Two-dimensional He, odd under reflection: finding a lower bound with a short, complete proof

Electrons 1 and 2 move in the xy plane around a fixed nucleus of charge 2. Their distances from it are a and b, and from each other u, and ∇ acts on the coordinates of both. E is the lowest level with orbital angular momentum 0 whose spatial wave function is odd under y → −y. In atomic units
  H = −∇²/2 + V, with V = −2/a − 2/b + 1/u.
A large variational calculation gives E ≈ −1.27364 (computed), and the continuum for this symmetry starts at −8/9 (the symmetry rules out s orbitals). The task is to prove a lower bound without a basis set.

Use Hylleraas's coordinates s = a + b, t = a − b and u. Let p = ab, and let c = (a² + b² − u²)/(2ab) be the cosine of the angle at the nucleus. So V = 1/u − 2s/p, and the configurations are |t| ≤ u ≤ s. The Cartesian coordinates x₁, y₁, x₂, y₂ are measured from the nucleus. The lowest state is unique and has no nodes beyond those that its symmetry forces, so it is χ times a function of s, t and u that is even in t, where χ = x₁y₂ − y₁x₂. As ∇²χ = 0, ∇²(χf) = χΔf, where Δf = ∇²f + 2∇χ·∇f/χ. Then
  |∇s|² = 2, |∇t|² = 2, |∇u|² = 2, ∇s·∇t = 0, ∇s·∇u = s(1 − c)/u, ∇t·∇u = t(1 + c)/u, Δs = 3s/p, Δt = −3t/p, Δu = 6/u.

The local energy of φ = χ exp(−S) is
  W = Hφ/φ = V + ΔS/2 − |∇S|²/2.
For any state ψ of this form, integration by parts gives ⟨ψ|H − W|ψ⟩ = ∫|∇ψ − ψ∇φ/φ|²/2 ≥ 0, so E ≥ inf W (Barta's inequality). Here S must be finite inside the region. It may have cusps, but no kink across a surface, which would add a delta function to W. To be checked by hand, the proof must be short, so allow at most 60 terms in the numerator of W minus a constant, as one fraction in s, t and u. Limits are for ε → 0⁺. Proved bounds are rounded outwards.

A beam search adds simple terms to S one at a time, within that limit, with constants sized from the variational calculation. At each step it keeps up to three forms of S, judged by their gap to the computed E and the length of the numerator, and in all it tries about 210. The steps below retrace the start of the winning form, and show in hindsight that all but the last fall short of the final bound. Each new term is compared with others that are picked afterwards, from those that do clearly worse, or from the best few of those that are too long for the search.

Start with S = αs, for which
  W = 1/u − α² + (3α − 4)s/(2p).
A search over simple configurations finds a few that bound inf W from above.
  At s = 1 + ε, t = 1, u = 1 (electron 2 at the nucleus, in line on the same side of the nucleus), εW tends to C₁ = 3α − 4, which must not be negative.
  At s = 2/ε, t = 1/ε, u = 1/ε (both far away, in line on the same side of the nucleus), W tends to W₁ = −α².
So inf W ≤ W₁ + C₁ = −α² + 3α − 4 = −7/4 − (2α − 3)²/4. Whatever the coefficients, that is at most −1.75.

Some candidates for a term βf, with all the coefficients optimized (computed):
  f | terms in the numerator | best β | inf W
  t⁴/s³ | 12 | −0.014 | −1.66
  t²u/s² | 17 | −0.033 | −1.65
  t²/s | 9 | −0.050 | −1.54
  st²/(s² + t²) | 13 | −0.20 | −1.60
  t²u/(3 + s)² | 63 | no gain (meaning under about 1% of what is left to gain)
Another candidate within the limit, ln(3 + a) + ln(3 + b), does better at this step. But the winning form has f = t²/s, for which Δf = 4/s + 4t²/s³ − 9t²/(sp), so that S = αs + βt²/s.
The winning form has two more terms, s²/(10 + s) and u/(10 + s), which raise inf W to about −1.40 (computed). But no short proof is found beyond this step, so stop here.
This step's optimum has α ≈ 1.19 and β ≈ −0.0502. To leave room to round the coefficients, aim for E ≥ −1.57.

Round the coefficients to fractions one at a time, optimizing the rest again. Repeat with larger denominators, and keep the shortest proof found. With S = 119s/100 − t²/(20s),
  ∂S/∂s = 119/100 + t²/(20s²)
  ∂S/∂t = −t/(10s)
  ∂S/∂u = 0
  ΔS = −1/(5s) − t²/(5s³) + 357s/(100p) + 9t²/(20sp)
Multiply W + 1.57 by D = 10000s⁴u(s² − t²), which is positive, one part at a time:
  D(V + 1.57) = 10000s⁶ − 80000s⁵u − 10000s⁴t² + 15700s⁶u − 15700s⁴t²u
  DΔS/2 = 70400s⁵u + 9000s³t²u + 1000st⁴u
  D|∇S|²/2 = u(119s² + 5t²)²(s² − t²) + 100s²t²u(s² − t²)
    = 14161s⁶u − 12871s⁴t²u − 1265s²t⁴u − 25t⁶u
  N = D(W + 1.57) = 10000s⁶ − 9600s⁵u − 10000s⁴t² + 9000s³t²u + 1000st⁴u + 1539s⁶u − 2829s⁴t²u + 1265s²t⁴u + 25t⁶u
Using the symmetry, put t = svw and u = sv, with s ≥ 0, 0 ≤ v ≤ 1 and 0 ≤ w ≤ 1. Then
  N = s⁶N₁
  N₁ = 10000 − 9600v + 1539sv − 10000v²w² + 9000v³w² − 2829sv³w² + 1000v⁵w⁴ + 1265sv⁵w⁴ + 25sv⁷w⁶
    = 200N₂ + svN₃
  N₂ = 50 − 48v − 50v²w² + 45v³w² + 5v⁵w⁴ = 2(1 − w²)³N₄ + w²(1 − w²)²N₅ + w⁴(1 − w²)N₆ + w⁶N₇
  N₄ = 25 − 24v = 25(1 − v) + v
  N₅ = 150 − 144v − 50v² + 45v³ = 109(1 − v) + 5(1 − v)²(8 + 9v) + 1
  N₆ = 150 − 144v − 100v² + 90v³ + 5v⁵ = 54(1 − v) + 2(1 − v)²(48 + 51v + 4v² + 2v³) + v⁵
  N₇ = 50 − 48v − 50v² + 45v³ + 5v⁵ = (1 − v)²(50 + 52v + 3v²) + v²(1 + 2v)(1 − v)³ + 2v⁶
  N₃ = 1539 − 2829v²w² + 1265v⁴w⁴ + 25v⁶w⁶ = 224(1 − v²w²) + 5(1 − v²w²)²(263 + 5v²w²)
In the final forms, every term is a product of squares and of factors that are nonnegative in the allowed ranges, so W ≥ −1.57 everywhere, and E ≥ −1.57.